Binary alloy on the simple cubic lattice, with V₁, V₂, V₃ and W

The infinite simple cubic lattice consists of the integer points (x, y, z), with metric R² = x² + y² + z². Each site has an occupation n = 0 or 1, and H = Σ V nᵢnⱼ + Σ W nᵢnⱼnₖ, counting each pair once, with couplings labelled by symmetry class. A solute atom has n = 1, and a host atom n = 0. W acts on every image of the straight row (0,0,0), (1,0,0), (2,0,0) (3 per site).

class | R² | example | pairs per site
1 | 1 | (0,0,0) to (1,0,0) | 3
2 | 2 | (0,0,0) to (1,1,0) | 6
3 | 3 | (0,0,0) to (1,1,1) | 4

Bound the least energy per site E₀ at each concentration θ from 0 to 1/2, for (V₁, V₂, V₃, W) = (6, 2, 1, 1) and (4, 1, 1, 1).

With spatial averages θ = ⟨n⟩, P = ⟨nᵢnⱼ⟩ and T = ⟨nᵢnⱼnₖ⟩, the energy per site is E = 3V₁P₁ + 6V₂P₂ + 4V₃P₃ + 3WT. An inequality that holds in every state of a small cluster can be averaged over all the cluster's symmetry images. That makes it a linear constraint on these moments in any configuration, periodic or not. Below, a, b, c, … are the values on a cluster's sites, in order, and brackets give the classes of their pairs. Coexisting domains of two structures attain the chord between their points (θ, E). Kanamori's method proves a chord to be E₀ by writing E minus the chord as a sum of nonnegative terms.

For (6, 2, 1, 1), E = 18P₁ + 12P₂ + 4P₃ + 3T. A search of periodic cells suggests these structures, with moments (θ, P₁, P₂, P₃, T):
I: the pure host; (0, 0, 0, 0, 0); E = 0
II: solute atoms only at (0,0,0), with periods (2,0,0), (0,2,0), (0,0,2) (8-site cell, space group Pm-3m); (1/8, 0, 0, 0, 0); E = 0
III: solute atoms only at (0,0,0), with periods (1,1,1), (1,−1,1), (−1,1,1) (4-site cell, space group Im-3m); (1/4, 0, 0, 1/4, 0); E = 1
IV: solute atoms only at (0,0,0), (1,1,0), (1,0,1), with periods (2,0,0), (0,2,0), (0,0,2) (8-site cell, space group Pm-3m); (3/8, 0, 1/4, 0, 0); E = 3
V: solute atoms only where x + y + z ≡ 0 mod 2 (2-site cell, rock-salt order); (1/2, 0, 1/2, 0, 0); E = 6

Chord I–II is exact, as E = 18P₁ + 12P₂ + 4P₃ + 3T ≥ 0.
On the cube a (0,0,0), b (1,0,0), c (0,1,0), d (1,1,0), e (0,0,1), f (1,0,1), g (0,1,1), k (1,1,1) [ab, ac, ae, bd, bf, cd, cg, dk, ef, eg, fk, gk in class 1; ad, af, ag, bc, be, bk, ce, ck, df, dg, ek, fg in 2; ak, bg, cf, de in 3], the integer N = a+b+c+d+e+f+g+k has ⟨N⟩ = 8θ and ⟨N²⟩ = 8θ + 24P₁ + 24P₂ + 8P₃, so (N−1)(N−2) ≥ 0 gives L₁ = 1 − 8θ + 12P₁ + 12P₂ + 4P₃ ≥ 0.
Chord II–III is exact, as E − (8θ − 1) = L₁ + 6P₁ + 3T ≥ 0.
On the sites of L₁, N = a+b+c+d+e+f+g+k has ⟨N⟩ = 8θ and ⟨N²⟩ = 8θ + 24P₁ + 24P₂ + 8P₃, so (N−2)(N−3) ≥ 0 gives L₂ = 3 − 16θ + 12P₁ + 12P₂ + 4P₃ ≥ 0.
Chord III–IV is exact, as E − (16θ − 3) = L₂ + 6P₁ + 3T ≥ 0.
On the square a (0,0,0), b (1,0,0), c (0,1,0), d (1,1,0) [ab, ac, bd, cd in 1; ad, bc in 2], N = a+b+c+d has ⟨N⟩ = 4θ and ⟨N²⟩ = 4θ + 8P₁ + 4P₂, so (N−1)(N−2) ≥ 0 gives L₃ = 1 − 4θ + 4P₁ + 2P₂ ≥ 0.
On the octahedron a (0,0,0), b (0,1,0), c (1,1,0), d (0,0,1), e (1,0,1), f (1,1,1) [ab, ad, bc, cf, de, ef in 1; ac, ae, bd, bf, ce, df in 2; af, be, cd in 3], N = a+b+c+d+e+f has ⟨N⟩ = 6θ and ⟨N²⟩ = 6θ + 12P₁ + 12P₂ + 6P₃, so (N−2)(N−3) ≥ 0 gives L₄ = 1 − 4θ + 2P₁ + 2P₂ + P₃ ≥ 0.
Chord IV–V is exact, as E − (24θ − 6) = 2L₃ + 4L₄ + 2P₁ + 3T ≥ 0.

The formation energies E − 37θ are −37/8 (II), −33/4 (III), −87/8 (IV) and −25/2 (V). A linear program at fixed θ also bounds E₀, starting from the range that the one-site moment leaves each term alone (Fréchet's inequalities). The table gives its bound at the θ of II, III, IV and V as larger clusters are admitted, and the worst gap there, relative to the 23/8 by which V beats a random arrangement with the same θ, which has E = 71/8.

θ | 1/8 | 1/4 | 3/8 | 1/2 | gap
each term alone (Fréchet) | 0 | 0 | 0 | 0 | 209%
plus L on ≤ 4 sites | 0 | 0 | 9/4 | 9/2 | 52%
plus L on ≤ 6 sites | 0 | 0 | 3 | 6 | 35%
plus L on ≤ 8 sites | 0 | 1 | 3 | 6 | 0

For (4, 1, 1, 1), E = 12P₁ + 6P₂ + 4P₃ + 3T. The candidates are:
I: θ = 0, E = 0
II: θ = 1/8, E = 0
VI: solute atoms only where 2x + 2y + z ≡ 0 mod 4 (4-site cell, space group I4/mmm); (1/4, 0, 1/12, 0, 0); E = 1/2
IV: θ = 3/8, E = 3/2
V: θ = 1/2, E = 3

Chord I–II is exact, as E = 12P₁ + 6P₂ + 4P₃ + 3T ≥ 0.
Chord II–VI is exact, as E − (4θ − 1/2) = (1/2)L₁ + 6P₁ + 2P₃ + 3T ≥ 0.
Chord VI–IV is exact, as E − (8θ − 3/2) = (1/2)L₂ + 6P₁ + 2P₃ + 3T ≥ 0.
Chord IV–V is exact, as E − (12θ − 3) = 3L₄ + 6P₁ + P₃ + 3T ≥ 0.
The formation energies E − 25θ are −25/8 (II), −23/4 (VI), −63/8 (IV) and −19/2 (V).

The searches whose results were kept took 0.09 s, with candidate clusters and inequalities already listed.